Casimir bounds for a Heisenberg magnet on a graph of nine sites and eleven bonds

Site i has spin sᵢ and spin vector Sᵢ (ħ = 1). Enclose the lowest eigenvalue E₀ of
  (a) H = S₁·S₂ + 2S₁·S₃ + 3S₂·S₄ + 3S₃·S₄ + S₃·S₅ + 3S₄·S₆ + 2S₅·S₆ + 2S₅·S₇ + 2S₆·S₈ + S₇·S₈ + 3S₈·S₉, with spin 3/2 on sites 1, 3, 5, 7 and 9; 1 on sites 2, 4 and 8; 2 on site 6
  (b) H = S₁·S₂ + 2S₁·S₃ + S₂·S₄ + S₃·S₄ + S₃·S₅ + S₄·S₆ + S₅·S₆ + 2S₅·S₇ + S₆·S₈ + 2S₇·S₈ + 2S₈·S₉, with spin 1/2 on sites 1, 2, 3, 6 and 8; 1 on sites 4, 5, 7 and 9
  (c) H = S₁·S₂ + 3S₁·S₃ + S₂·S₄ + 2S₃·S₄ + 3S₃·S₅ + 3S₄·S₆ + S₅·S₆ + S₅·S₇ + S₆·S₈ + 2S₇·S₈ + S₈·S₉, with all spins 1/2

Bounds are rounded outwards (lower ones down, upper ones up). Percentages come from the rounded numbers as printed.

(a) Giving each term its own lowest eigenvalue, E₀ ≥ −275/4. Larger blocks can do better, and the addition of angular momenta solves some of them.

If the spins of two groups of sites add up to p ≥ q, the scalar product of their spin vectors is at least −q(p + 1). Allowing stars (a site with some of its neighbours), write H as the sum of the left sides in
  S₁·S₃ ≥ −(3/2)·(5/2) = −15/4
  S₈·S₉ ≥ −1·(5/2) = −5/2
  S₁·(S₂ + S₃) ≥ −(3/2)·(7/2) = −21/4
  3S₄·(S₂ + S₃ + S₆) ≥ −3·1·(11/2) = −33/2
  S₅·(S₆ + S₇) ≥ −(3/2)·(9/2) = −27/4
  S₅·(S₃ + S₆ + S₇) ≥ −(3/2)·6 = −9
  S₈·(S₆ + S₉) ≥ −1·(9/2) = −9/2
  S₈·(S₆ + S₇ + S₉) ≥ −1·6 = −6
The shared terms add up: 1 + 1 = 2 for S₁·S₃, S₅·S₆, S₅·S₇, S₆·S₈; 1 + 1 + 1 = 3 for S₈·S₉. So E₀ ≥ −217/4 = −54.25. Allowing bipartite blocks (two groups with every bond between them) gains nothing.

For an upper bound, take the state with
  S₄ + S₅ (spin 5/2) and S₂ + S₃ + S₆ + S₇ (spin 6) coupled to spin 7/2 up, with scalar product −35/2 and ⟨S₂ᶻ⟩ = 49/54, ⟨S₃ᶻ⟩ = ⟨S₇ᶻ⟩ = 49/36, ⟨S₄ᶻ⟩ = −7/9, ⟨S₅ᶻ⟩ = −7/6, ⟨S₆ᶻ⟩ = 49/27
  S₁ᶻ = −3/2, S₈ᶻ = −1, S₉ᶻ = 3/2
In a group of sites at its largest spin p, Sᵢ acts as sᵢ/p times the group's spin, and an inner bond gives sᵢsⱼ. The moments follow from a rule: if spins p and q are coupled to total spin S with Sᶻ = S, the first has the mean z component [S(S+1) + p(p+1) − q(q+1)]/(2S + 2). A bond between separate factors of the state gives ⟨Sᵢᶻ⟩⟨Sⱼᶻ⟩. This gives ⟨H⟩ = (−3/2)·(49/54) + 2·(−3/2)·(49/36) + 3·(−7/6) + 3·(−7/4) − 21/8 + 3·(−7/3) + 2·(−7/2) + 2·(−21/8) + 2·(49/27)·(−1) + (49/36)·(−1) + 3·(−1)·(3/2) = −9841/216 ≤ −45.5601.

Hence −54.25 ≤ E₀ ≤ −45.5601, a gap of 19% of the trial energy's depth below the spectrum's mean (at 0).

(b) Term by term, E₀ ≥ −16.

Allowing stars, write H as the sum of the left sides in
  S₁·S₃ ≥ −(1/2)·(3/2) = −3/4
  S₅·S₇ ≥ −1·2 = −2
  S₁·(S₂ + S₃) ≥ −(1/2)·2 = −1
  S₄·(S₂ + S₃ + S₆) ≥ −5/2
  S₅·(S₃ + S₆ + S₇) ≥ −1·3 = −3
  S₈·(S₇ + S₉) ≥ −(1/2)·3 = −3/2
  S₈·(S₆ + S₇ + S₉) ≥ −(1/2)·(7/2) = −7/4
Here 1 + 1 = 2 for S₁·S₃, S₅·S₇, S₇·S₈, S₈·S₉. So E₀ ≥ −25/2 = −12.5. Allowing bipartite blocks gains nothing.

For an upper bound, take the state with
  S₂ + S₃ (spin 1) and S₁ + S₄ (spin 3/2) coupled to spin 1/2 down, with scalar product −5/2 and ⟨S₁ᶻ⟩ = −5/18, ⟨S₂ᶻ⟩ = ⟨S₃ᶻ⟩ = 1/6, ⟨S₄ᶻ⟩ = −5/9
  S₅ + S₈ (spin 3/2) and S₆ + S₇ + S₉ (spin 5/2) coupled to spin 1 up, with scalar product −21/4 and ⟨S₅ᶻ⟩ = −1/2, ⟨S₆ᶻ⟩ = 7/20, ⟨S₇ᶻ⟩ = ⟨S₉ᶻ⟩ = 7/10, ⟨S₈ᶻ⟩ = −1/4
This gives ⟨H⟩ = −5/12 + 2·(−5/12) − 5/6 − 5/6 + (1/6)·(−1/2) + (−5/9)·(7/20) − 7/10 + 2·(−7/5) − 7/20 + 2·(−7/10) + 2·(−7/10) = −443/45 ≤ −9.8444.

Hence −12.5 ≤ E₀ ≤ −9.8444, a gap of 27% of the trial energy's depth below the spectrum's mean (at 0). Numerically (uncertified) E₀ ≈ −11.1001, so the lower bound has 53% of the slack.

(c) Term by term, E₀ ≥ −57/4.

Allowing stars, write H as the sum of the left sides in
  2S₄·S₆ ≥ −2·(1/2)·(3/2) = −3/2
  S₇·S₈ ≥ −3/4
  S₁·(S₂ + S₃) ≥ −1
  S₃·(S₁ + S₅) ≥ −1
  S₃·(S₁ + S₄ + S₅) ≥ −(1/2)·(5/2) = −5/4
  S₄·(S₂ + S₃ + S₆) ≥ −5/4
  S₅·(S₃ + S₆ + S₇) ≥ −5/4
  S₈·(S₆ + S₇ + S₉) ≥ −5/4
Here 2 + 1 = 3 for S₄·S₆; 1 + 1 = 2 for S₇·S₈, S₃·S₄; 1 + 1 + 1 = 3 for S₁·S₃, S₃·S₅. So E₀ ≥ −37/4 = −9.25. Allowing bipartite blocks gains nothing.

For an upper bound, take 4a + 4b + 3c − 2d, where a = (1,3)(2,5)(4,6)(7,8), b = (1,2)(3,5)(4,6)(7,8), c = (1,2)(3,4)(5,6)(7,8), d = (1,6)(2,4)(3,5)(7,8) are products of singlets (↑↓ − ↓↑)/√2, with the free spin up. Between two of them, Sᵢ·Sⱼ is −3/4 or 3/4 times the overlap if their bonds link i to j in an odd or even number of steps, and otherwise 0. So
  ⟨a|H|a⟩ = (3/4)(−3 − 3 − 2) = −6
  ⟨a|b⟩ = 1/2, ⟨a|H|b⟩ = (3/8)(−1 − 3 − 3 − 3 − 2) = −9/2
  ⟨a|c⟩ = 1/4, ⟨a|H|c⟩ = (3/16)(−1 − 3 − 1 − 2 − 3 − 3 − 1 − 2) = −3
  ⟨a|d⟩ = −1/4, ⟨a|H|d⟩ = (−3/16)(−1 − 3 − 1 − 2 − 3 − 3 − 1 − 2) = 3
  ⟨b|H|b⟩ = (3/4)(−1 − 3 − 3 − 2) = −27/4
  ⟨b|c⟩ = 1/2, ⟨b|H|c⟩ = (3/8)(−1 − 2 − 3 − 3 − 1 − 2) = −9/2
  ⟨b|d⟩ = −1/2, ⟨b|H|d⟩ = (−3/8)(−1 − 1 − 3 − 3 − 2) = 15/4
  ⟨c|H|c⟩ = (3/4)(−1 − 2 − 1 − 2) = −9/2
  ⟨c|d⟩ = −1/4, ⟨c|H|d⟩ = (−3/16)(−1 − 3 − 1 − 2 − 3 − 3 − 1 − 2) = 3
  ⟨d|H|d⟩ = (3/4)(−1 − 3 − 2) = −9/2
and ⟨H⟩ = [16·(−6) + 32·(−9/2) + 24·(−3) − 16·3 + 16·(−27/4) + 24·(−9/2) − 16·(15/4) + 9·(−9/2) − 12·3 + 4·(−9/2)]/[16 + 32·(1/2) + 24·(1/4) − 16·(−1/4) + 16 + 24·(1/2) − 16·(−1/2) + 9 − 12·(−1/4) + 4] = −1461/188 ≤ −7.7712.

Hence −9.25 ≤ E₀ ≤ −7.7712, a gap of 19% of the trial energy's depth below the spectrum's mean (at 0). Numerically E₀ ≈ −8.1039, so the lower bound has 78% of the slack.